Density-matrix bounds for FPN⁺ as N–P–F bends, (6e, 5o)

The model geometry is linear, with these bond lengths in Å: P–N 1.49; P–F 1.52. From there the angle N–P–F is set to θ = 90°, 105°, 120°, 135°, 150°, 165° and 180°. At each point H is the Coulomb Hamiltonian of 6 electrons in the 5 natural orbitals of a ¹A′ CASSCF/def2-SVP solution, with 12 inner orbitals (10 a′, 2 a″) kept full. This finite model is defined by its integrals in double precision, and its lower bounds say nothing about the continuum.

Orbitals at 165° (Cs labels; main atomic weights):
1 (a′): on N; N 2s 64%, N 2p 24%
2 (a″): π(P–N); N 2p 58%, P 3p 39%
3 (a′): in-plane π(P–N); N 2p 43%, P 3p 24%, P 3s 19%
4 (a′): mixed; N 2p 50%, P 3p 24%
5 (a″): π*(P–N); P 3p 53%, N 2p 41%

E(θ) is H's lowest singlet eigenvalue, in millihartree (mEh) from −493.871 hartree. The correlation energy will mean its depth below the restricted Hartree–Fock solution of H that is reached from Φ, the closed-shell determinant of these orbitals with most weight in that state. How do the lower bounds hold up along this path, and do MP2 or coupled cluster fall below them?

Energy bounds are rounded outwards (lower ones down, upper ones up), and MP2, CCSD and CCSD(T) energies towards E. The bounds' gaps, and the percentages that follow, come from the printed numbers.

⟨H⟩ is linear in the one- and two-electron density matrices (the moments), so its minimum under conditions that every state obeys is a lower bound, here certified in interval arithmetic. The minimizing moments are called the optimum. With annihilators a, occupations n = a†a and their total N, ⟨B†B⟩ ≥ 0 for any linear combination B of monomials aa (D), a†a† (Q) or a†a (G). For aaa (T1) or a†aa (T2), the three-electron terms cancel in ⟨B†B + BB†⟩ ≥ 0. The moments are spin-invariant, and obey the sum rules ⟨X(N − 6)⟩ = ⟨XS_z⟩ = 0 for X = 1 or a†a.

Full CI gives the trial state Ψ (¹A′), which is numerically exact, so the gaps below are the lower bounds' own slack.
θ | natural occupations | weight of Φ | correlation energy | E ≤
90° | 1.98 1.93 1.92 0.09 0.09 | 0.91 | 58.5 | −80.490
105° | 1.99 1.89 1.85 0.16 0.11 | 0.87 | 83.1 | −104.651
120° | 1.99 1.89 1.82 0.18 0.12 | 0.86 | 100 | −119.526
135° | 1.99 1.89 1.81 0.19 0.11 | 0.86 | 112 | −124.846
150° | 1.99 1.89 1.83 0.18 0.11 | 0.86 | 116 | −122.779
165° | 1.99 1.90 1.85 0.15 0.11 | 0.88 | 114 | −115.354
180° | 1.99 1.91 1.89 0.11 0.10 | 0.90 | 106 | −104.711

Lower bounds, with each gap as a share of the correlation energy:
θ | DQ | DQG | DQG+T1 | DQG+T1+T2
90° | −316 (403%) | −87.54 (12%) | −83.77 (5.6%) | −81.143 (1.1%)
105° | −378 (329%) | −113.14 (10%) | −108.24 (4.3%) | −105.506 (1.0%)
120° | −400 (280%) | −127.99 (8.5%) | −123.18 (3.7%) | −120.363 (0.84%)
135° | −407 (252%) | −132.87 (7.2%) | −128.39 (3.2%) | −125.700 (0.76%)
150° | −402 (241%) | −130.10 (6.3%) | −126.16 (2.9%) | −123.695 (0.79%)
165° | −387 (238%) | −121.83 (5.7%) | −118.55 (2.8%) | −116.330 (0.86%)
180° | −361 (242%) | −110.20 (5.2%) | −107.64 (2.8%) | −105.687 (0.92%)
mean seconds | 0.02 | 0.02 | 0.04 | 0.1

Next is the DQG optimum, uncertified. An eigenvalue is the least value of a condition's mean square over B with coefficients of norm 1 (– if above −10⁻⁵).
θ | DQG gap | largest difference from Ψ's occupations | T1 eigenvalue | T2 eigenvalue | gap closed by T1
90° | 7.05 | 0.029 | −0.015 | −0.022 | 53%
105° | 8.489 | 0.021 | −0.018 | −0.028 | 58%
120° | 8.464 | 0.017 | −0.017 | −0.025 | 57%
135° | 8.024 | 0.014 | −0.016 | −0.024 | 56%
150° | 7.321 | 0.014 | −0.015 | −0.021 | 54%
165° | 6.476 | 0.013 | −0.010 | −0.016 | 51%
180° | 5.489 | 0.012 | −0.0068 | −0.011 | 47%

At 90°, Ψ has the leading weights |22200⟩ 0.915, |21111⟩ 0.035, |22002⟩ 0.018 (digits are occupations of that point's natural orbitals, in order). The DQG optimum violates T2, for example on orbitals 2 [on P], 3 [π(P–N)] and 5 [π*(P–N)]. Take B₁ = a†₂↓a₃↑a₂↑ and B₂ = a†₅↓a₅↑a₃↑ (braces are anticommutators).
rounded mean of | Ψ | DQG
{B₁†, B₁} = n₂↑(1−n₂↓)n₃↑ + (1−n₂↑)n₂↓(1−n₃↑) = n₂↓ − n₂↑n₂↓ + n₂↑n₃↑ − n₂↓n₃↑ | 0.008 | 0.011
{B₂†, B₂} = n₃↑n₅↑(1−n₅↓) + (1−n₃↑)(1−n₅↑)n₅↓ | 0.004 | −0.001
{B₁†, B₂} = −[n₃↑ + (1−n₃↑)]a†₂↑a†₅↓a₅↑a₂↓ = −a†₂↑a†₅↓a₅↑a₂↓ | −0.005 | −0.010
The last column's −0.001 for B₂ is already impossible, and the cross term makes it worse. For B = B₁ + B₂, ⟨B†B + BB†⟩ = 0.011 − 0.001 − 2×0.010 = −0.010, against 0.002 in Ψ. Alone, this 2×2 block, the better of two tried, gives E ≥ −86.78, closing 11% of the gap.

At 105°, where the DQG gap is largest in mEh, Ψ has the leading weights |22200⟩ 0.870, |21111⟩ 0.045, |22020⟩ 0.040. The DQG optimum violates T2, for example on orbitals 2 [π(P–N)], 3 [mixed] and 5 [π*(P–N)]. Take B₁ = a†₅↓a₅↑a₂↑ and B₂ = a†₃↓a₃↑a₂↑.
rounded mean of | Ψ | DQG
{B₁†, B₁} = n₂↑n₅↑(1−n₅↓) + (1−n₂↑)(1−n₅↑)n₅↓ = n₅↓ + n₂↑n₅↑ − n₂↑n₅↓ − n₅↑n₅↓ | 0.010 | 0.004
{B₂†, B₂} = n₂↑n₃↑(1−n₃↓) + (1−n₂↑)(1−n₃↑)n₃↓ | 0.006 | −0.002
{B₁†, B₂} = [n₂↑ + (1−n₂↑)]a†₃↓a†₅↑a₅↓a₃↑ = a†₃↓a†₅↑a₅↓a₃↑ | 0.007 | 0.012
The last column's −0.002 for B₂ is already impossible, and the cross term makes it worse. For B = B₁ − B₂, ⟨B†B + BB†⟩ = 0.004 − 0.002 − 2×0.012 = −0.022, against 0.002 in Ψ. Alone, this 2×2 block gives E ≥ −111.67, closing 17% of the gap.

That optimum also violates T1, for example on orbitals 3, 4 [mixed] and 5 [π*(P–N)]. Take B₁ = a₅↓a₄↑a₃↑ and B₂ = a₅↑a₄↑a₃↓.
rounded mean of | Ψ | DQG
{B₁†, B₁} = n₃↑n₄↑n₅↓ + (1−n₃↑)(1−n₄↑)(1−n₅↓) = 1 − n₃↑ − n₄↑ − n₅↓ + n₃↑n₄↑ + n₃↑n₅↓ + n₄↑n₅↓ | 0.010 | 0.006
{B₂†, B₂} = n₃↓n₄↑n₅↑ + (1−n₃↓)(1−n₄↑)(1−n₅↑) | 0.006 | −0.001
{B₁†, B₂} = [n₄↑ + (1−n₄↑)]a†₃↑a†₅↓a₅↑a₃↓ = a†₃↑a†₅↓a₅↑a₃↓ | 0.007 | 0.012
The last column's −0.001 for B₂ is already impossible, and the cross term makes it worse. For B = B₁ − B₂, ⟨B†B + BB†⟩ = 0.006 − 0.001 − 2×0.012 = −0.019, against 0.002 in Ψ. Alone, this 2×2 block gives E ≥ −112.22, closing 11% of the gap.

At 165°, Ψ has the leading weights |22200⟩ 0.878, |22020⟩ 0.049, |21111⟩ 0.036. The DQG optimum violates T2, for example on orbitals 2 [π(P–N)], 3 [in-plane π(P–N)], 4 [mixed] and 5 [π*(P–N)]. Take B₁ = a†₄↓a₅↑a₄↑ and B₂ = a†₂↓a₄↑a₃↑.
rounded mean of | Ψ | DQG
{B₁†, B₁} = n₄↑(1−n₄↓)n₅↑ + (1−n₄↑)n₄↓(1−n₅↑) = n₄↓ − n₄↑n₄↓ + n₄↑n₅↑ − n₄↓n₅↑ | 0.003 | 0.002
{B₂†, B₂} = (1−n₂↓)n₃↑n₄↑ + n₂↓(1−n₃↑)(1−n₄↑) | 0.004 | −0.001
{B₁†, B₂} = −[n₄↑ + (1−n₄↑)]a†₂↓a†₅↑a₄↓a₃↑ = −a†₂↓a†₅↑a₄↓a₃↑ | −0.003 | −0.006
The last column's −0.001 for B₂ is already impossible, and the cross term makes it worse. For B = B₁ + B₂, ⟨B†B + BB†⟩ = 0.002 − 0.001 − 2×0.006 = −0.011, against 0.001 in Ψ. Alone, this 2×2 block gives E ≥ −121.30, closing 8.2% of the gap.

That optimum also violates T1, for example on orbitals 2 [π(P–N)], 3 [in-plane π(P–N)], 4 [mixed] and 5 [π*(P–N)]. Take B₁ = a₄↓a₃↑a₂↑ and B₂ = a₅↑a₂↓a₂↑.
rounded mean of | Ψ | DQG
{B₁†, B₁} = n₂↑n₃↑n₄↓ + (1−n₂↑)(1−n₃↑)(1−n₄↓) = 1 − n₂↑ − n₃↑ − n₄↓ + n₂↑n₃↑ + n₂↑n₄↓ + n₃↑n₄↓ | 0.005 | 0.003
{B₂†, B₂} = n₂↑n₂↓n₅↑ + (1−n₂↑)(1−n₂↓)(1−n₅↑) | 0.005 | −0.001
{B₁†, B₂} = [n₂↑ + (1−n₂↑)]a†₃↑a†₄↓a₅↑a₂↓ = a†₃↑a†₄↓a₅↑a₂↓ | 0.003 | 0.006
The last column's −0.001 for B₂ is already impossible, and the cross term makes it worse. For B = B₁ − B₂, ⟨B†B + BB†⟩ = 0.003 − 0.001 − 2×0.006 = −0.010, against 0.004 in Ψ. Alone, this 2×2 block gives E ≥ −121.41, closing 6.5% of the gap.

MP2, CCSD (iterated from the CISD amplitudes) and CCSD(T) are floating-point values for the same H, on the restricted Hartree–Fock solution that Φ relaxes to.
θ | HOMO–LUMO gap (hartree) | MP2 | CCSD | CCSD(T)
90° | 0.56 | −51.7 | −78.2 | −79.41
105° | 0.51 | −63.0 | −98.2 | −102.2
120° | 0.51 | −76.5 | −112.9 | −117.64
135° | 0.52 | −87.4 | −119.6 | −123.34
150° | 0.52 | −94.0 | −119.2 | −121.11
165° | 0.54 | −93.5 | −112.9 | −113.57
180° | 0.60 | −86.6 | −102.74 | −103.20
All the values shown lie above the upper bounds, and so above E.

One point's lower bound and another's upper bound enclose E(180°) − E(135°), which the trial energies put at 20.135.
conditions | at least | at most | width over that
DQG | −110.20 − (−124.846) = 14.646 | −104.711 − (−132.87) = 28.159 | 67%
DQG+T1 | −107.64 − (−124.846) = 17.206 | −104.711 − (−128.39) = 23.679 | 32%
DQG+T1+T2 | −105.687 − (−124.846) = 19.159 | −104.711 − (−125.700) = 20.989 | 9.1%
DQG+T1+T2 proves that 135° is the lowest of these points in this orbital space, whereas DQG+T1 cannot rule out 150°. That order need not hold for the real molecule.